The ground-state spin of spins 3/2 on a triangle between two hexagons

All 15 sites have spin s = 3/2. H = Σ J Sᵢ·Sⱼ over 24 bonds:
J = 4 on 1–3, 1–5, 3–5, 7–9, 7–11, 9–11
J = 3 on 1–2, 3–4, 5–6, 7–8, 9–10, 11–12
J = 2 on 2–13, 4–14, 6–15, 8–13, 10–14, 12–15
J = −1 on 1–6, 2–3, 4–5, 7–12, 8–9, 10–11
Without diagonalizing, which total spin from 1/2 to 45/2 has the least energy E(S)? M is the total Sᶻ.

Bounds are rounded outwards (lower ones down, upper ones up). Differences and the percentage come from the printed bounds.

Lieb–Mattis fails on the loop 1–3–5–1, with its 3 antiferromagnetic bonds. A best collinear state turns 2, 3, 6, 8, 9, 12, 14 down and frustrates 1–5, 1–6, 7–11, 7–12, for an energy −135 + 2×22.5 = −90 and |M| = 3/2. A matrix-product state certifies E(1/2) ≤ −126.76. Any sector with a lower bound above that is out.

Split H − 8M into solvable pieces, whose minima add up to a lower bound. S(A) sums the spins on the sites A, and a ⊗ b → c gives the sizes of two spins and of their sum. M′ is a piece's own M:
  3 S₁·S₂ − 4M′ is least at 3/2 ⊗ 3/2 → 1: 3×(−2.75) − 4×1 = −12.25; likewise S₃·S₄, S₅·S₆, S₇·S₈, S₉·S₁₀ and S₁₁·S₁₂
  −S₁·S₆ is least at 3/2 ⊗ 3/2 → 3: −2.25; likewise S₂·S₃, S₄·S₅, S₇·S₁₂, S₈·S₉ and S₁₀·S₁₁
  2 S₂·S₁₃ − 4M′ is least at 3/2 ⊗ 3/2 → 1: 2×(−2.75) − 4×1 = −9.5; likewise S₄·S₁₄, S₆·S₁₅, S₈·S₁₃, S₁₀·S₁₄ and S₁₂·S₁₅
  2 S(1,3,5)² − 4M′ is least at spin 1/2: 2×0.75 − 4×(1/2) = −0.5; likewise S(7,9,11)²
The pieces' fields total 2×4 = 8 on every site. Subtract the squares' s(s+1) terms, 45. The sum is −6×12.25 − 6×2.25 − 6×9.5 − 2×0.5 − 45 = −190, so at M = S, E(S) ≥ −190 + 8S. That reaches −126.76 at S ≈ 7.91, and excludes S ≥ 17/2.

A moment bound minimizes ⟨H⟩ requiring only ⟨O†O⟩ ≥ 0 for spin polynomials O of a given degree (at degree 3, scalars and vectors on connected sites), and that S² acts as S(S+1) in the moments used. Optimality adds two facts about a sector's lowest state: ⟨[H, Sᵢ·Sⱼ×Sₖ]⟩ = 0, and ⟨[O, [H, O]]⟩ ≥ 0 for O = Σ c Sᵢ·Sⱼ. Certified bounds on E(S) (costs are for S = 1/2), with a dash where one wasn't run:
S | multiplets | degree 1 (19 moments, <0.1 s) ≥ | degree 2 (962, 3 s) ≥ | + optimality (962, 6 s) ≥ | + degree 3 (3244, 26 s) ≥ | trial ≤
1/2 | 4,833,010 | −170.86 | −129.91 | −129.39 | −127.81 | −126.76
3/2 | 8,976,188 | −169.77 | −128.82 | −128.29 | −126.72 | −125.26
5/2 | 1.2×10⁷ | −167.96 | −126.93 | −126.38 | – | –
7/2 | 1.3×10⁷ | −165.43 | −124.26 | – | – | –
9/2 | 1.3×10⁷ | −162.16 | −120.79 | – | – | –
11/2 | 1.2×10⁷ | −158.17 | −116.50 | – | – | –
13/2 | 1.0×10⁷ | −153.43 | −111.39 | – | – | –
15/2 | 7,884,800 | −147.96 | −105.45 | – | – | –
The spins not listed are already excluded.

Degree 1 removes none; degree 2 removes S = 7/2 to 15/2; optimality removes S = 5/2; degree 3 removes S = 3/2. E(1/2) is enclosed to 1.05 (0.83% of 126.76). So the ground state has S = 1/2, and not the collinear 3/2. The lowest level of another spin lies between −126.72 + 126.76 = 0.04 and −125.26 + 127.81 = 2.55 higher. In H − hM, no higher spin crosses before h = 0.04.

Uncertified, symmetrized ⟨Sᵢ·Sⱼ⟩ at S = 1/2 in the last relaxation (trial state in brackets), for one bond of each symmetry class: −2.81 (−2.80) on 1–2, −1.49 (−1.46) on 1–3, 1.37 (1.37) on 1–6, −2.78 (−2.75) on 2–13.